3-state Potts model on the two-sublattice honeycomb lattice, with J₁, J₂ and J₃

The infinite two-sublattice honeycomb lattice consists of the integer points (x, y) with x − y ≡ 1 (type A) or 2 (type B) mod 3, with metric R² = x² + xy + y². Each site has one of 3 colours s, and H = Σ J δ(sᵢ, sⱼ), counting each pair once, with couplings labelled by symmetry class.

class | R² | example | pairs per site
1 | 1 | (1,0) to (0,1), A–B | 3/2
2 | 3 | (1,0) to (0,2), A–A | 3/2
3 | 4 | (1,0) to (−1,0), A–B | 3/2

Bound the ground-state energy per site, E₀, for (J₁, J₂, J₃) = (−8, 1, 1), (4, 1, −1), (3, 2, −1) and (−3, 2, 2).

With spatial averages P = ⟨δ(sᵢ, sⱼ)⟩, the energy per site is E = (3/2)J₁P₁ + (3/2)J₂P₂ + (3/2)J₃P₃. An inequality that holds in every state of a small cluster can be averaged over all the cluster's symmetry images. That makes it a linear constraint on these moments in any configuration, periodic or not. Below, a, b, c, … are the values on a cluster's sites, in order, and brackets give the classes of their pairs. Each step adds a constraint that the last optimum violates, and minimizes E again. The steps were picked from a wider search, with the final certificate known.

For (−8, 1, 1), E = −12P₁ + (3/2)P₂ + (3/2)P₃. Term by term, E ≥ −12 at the moments (P₁, P₂, P₃) = (1, 0, 0).
On the triangle a (1,0), b (0,1), c (0,2) [ab, bc in class 1; ac in 2], weights 1, −1, 1 give ⟨Σ N²⟩ = 3 − 4P₁ + 2P₂ ≥ 1, or L₁ = 1 − 2P₁ + P₂ ≥ 0. Here N is the total weight of the sites of one colour, and 3 integers with a given sum have the least Σ N² when as equal as possible. It was −1 at the last optimum; now linear programming gives E ≥ −21/2 at (1, 1, 0).
On the right triangle a (0,−1), b (1,0), c (0,1) [bc in 1; ab in 2; ac in 3], weights 1, −1, 1 give ⟨Σ N²⟩ = 3 − 2P₁ − 2P₂ + 2P₃ ≥ 1, or L₂ = 1 − P₁ − P₂ + P₃ ≥ 0. It was −1; now E ≥ −9 at (1, 1, 1).
The certificate is E + 9 = 3L₁ + (3/2)L₂ + (9/2)(1 − P₁), in which no term is negative. From above, a search of periodic cells suggests colour 1 everywhere. Per cell 3 of 3, 3 of 3 and 3 of 3 pairs are alike, which matches the optimum, so E₀ = −9.
Relative to the ordering energy (a uniformly random configuration’s energy minus this one’s), −3 + 9 = 6, the gap went 50%, 25%, 0, and dropping one constraint reopens it to 50% (L₁) or 25% (L₂). For general couplings the multipliers are (3J₂ + 3J₃)/2 on L₁, 3J₃/2 on L₂ and (−3J₁ − 6J₂ − 9J₃)/2 on (1 − P₁). Varying J₃ alone, the proof holds for 0 ≤ J₃ ≤ 2. Above 2 the structure is beaten by colour 1 where x − y ≡ 1, 2 mod 6; otherwise colour 2 (4-site cell), with moments (2/3, 1/3, 0).

For (4, 1, −1), E = 6P₁ + (3/2)P₂ − (3/2)P₃. With L₁ and L₂, E ≥ −3/2 at (0, 0, 1).
On the centred triangle a (1,0), b (−1,1), c (0,1), d (0,2) [ac, bc, cd in 1; ab, ad, bd in 2], unit weights give ⟨Σ N²⟩ = 4 + 6P₁ + 6P₂ ≥ 4+1+1, or L₃ = −1 + 3P₁ + 3P₂ ≥ 0. It was −1; now E ≥ −1 at (0, 1/3, 1).
On the sites of L₂, weights −1, 1, 1 give ⟨Σ N²⟩ = 3 + 2P₁ − 2P₂ − 2P₃ ≥ 1, or L₄ = 1 + P₁ − P₂ − P₃ ≥ 0. It was −1/3; now E ≥ −1/2 at (0, 1/3, 2/3).
The certificate is E + 1/2 = L₃ + (3/2)L₄ + (3/2)P₁. Take colour 1 at (−1,0), (1,0), (3,1), (5,1), (1,2), (0,5); colour 2 at (0,−1), (5,0), (0,1), (2,1), (1,3), (1,5); otherwise colour 3, with periods (3,3), (−3,6) (18-site 3×3 cell). Per cell 0 of 27, 9 of 27 and 18 of 27 pairs are alike, which matches the optimum, so E₀ = −1/2.
Relative to the ordering energy, 2 + 1/2 = 5/2, the gap went 40%, 20%, 0, and dropping one constraint reopens it to 40% (L₃) or 20% (L₄). For general couplings the multipliers are (J₂ − J₃)/2 on L₃, −3J₃/2 on L₄ and (3J₁ − 3J₂ + 6J₃)/2 on P₁. Varying J₂ alone, the proof holds for −1 ≤ J₂ ≤ 2. Below −1 the structure is beaten by colour 2 on type A and colour 1 on type B, with moments (0, 1, 0). Above 2 it is beaten by colour 1 at (1,0), (1,2); colour 2 at (3,1), (1,3); otherwise colour 3, with periods (2,2), (−2,4) (8-site 2×2 cell), with moments (1/6, 1/6, 1).

For (3, 2, −1), E = (9/2)P₁ + 3P₂ − (3/2)P₃. With L₁ to L₄, E ≥ −1/4 at (1/6, 1/6, 1).
The certificate is E + 1/4 = (5/4)L₃ + (3/4)L₄ + (3/4)(1 − P₃). Take colour 1 at (1,0), (1,2); colour 2 at (3,1), (1,3); otherwise colour 3, with periods (2,2), (−2,4) (8-site 2×2 cell). Per cell 2 of 12, 2 of 12 and 12 of 12 pairs are alike, which matches the optimum, so E₀ = −1/4.
Relative to the ordering energy, 2 + 1/4 = 9/4, dropping one constraint reopens the gap to 56% (L₃) or 11% (L₄). As P₁ = 1/6 + (1/6)L₃ + (1/2)L₄ − (1/2)(1 − P₃), any configuration within ε of E₀ has 1/6 − (2/3)ε ≤ P₁ ≤ 1/6 + (2/3)ε.

For (−3, 2, 2), E = −(9/2)P₁ + 3P₂ + 3P₃. With L₁ to L₄, E ≥ −9/4 at (1/2, 0, 0).
On the sites of L₃, weights 1, 1, −1, 1 give ⟨Σ N²⟩ = 4 − 6P₁ + 6P₂ ≥ 1+1, or L₅ = 1 − 3P₁ + 3P₂ ≥ 0. It was −1/2; now E ≥ −2 at (2/3, 1/3, 0).
The certificate is E + 2 = (3/2)L₁ + (1/2)L₅ + 3P₃. Take colour 1 where x − y ≡ 1, 2 mod 6; otherwise colour 2 (4-site cell). Per cell 4 of 6, 2 of 6 and 0 of 6 pairs are alike, which matches the optimum, so E₀ = −2.
Relative to the ordering energy, 1/2 + 2 = 5/2, the gap went 10%, 0, and dropping one constraint reopens it to 10% (L₅). Dropping just L₁ costs nothing. The simpler choice of colour 1 everywhere has moments (1, 1, 1), so the certificate's nonzero terms are L₅ = 1 and P₃ = 1, and it lies (1/2)·1 + 3·1 = 7/2 above the lower bound.

The searches whose results were kept took 0.3 s.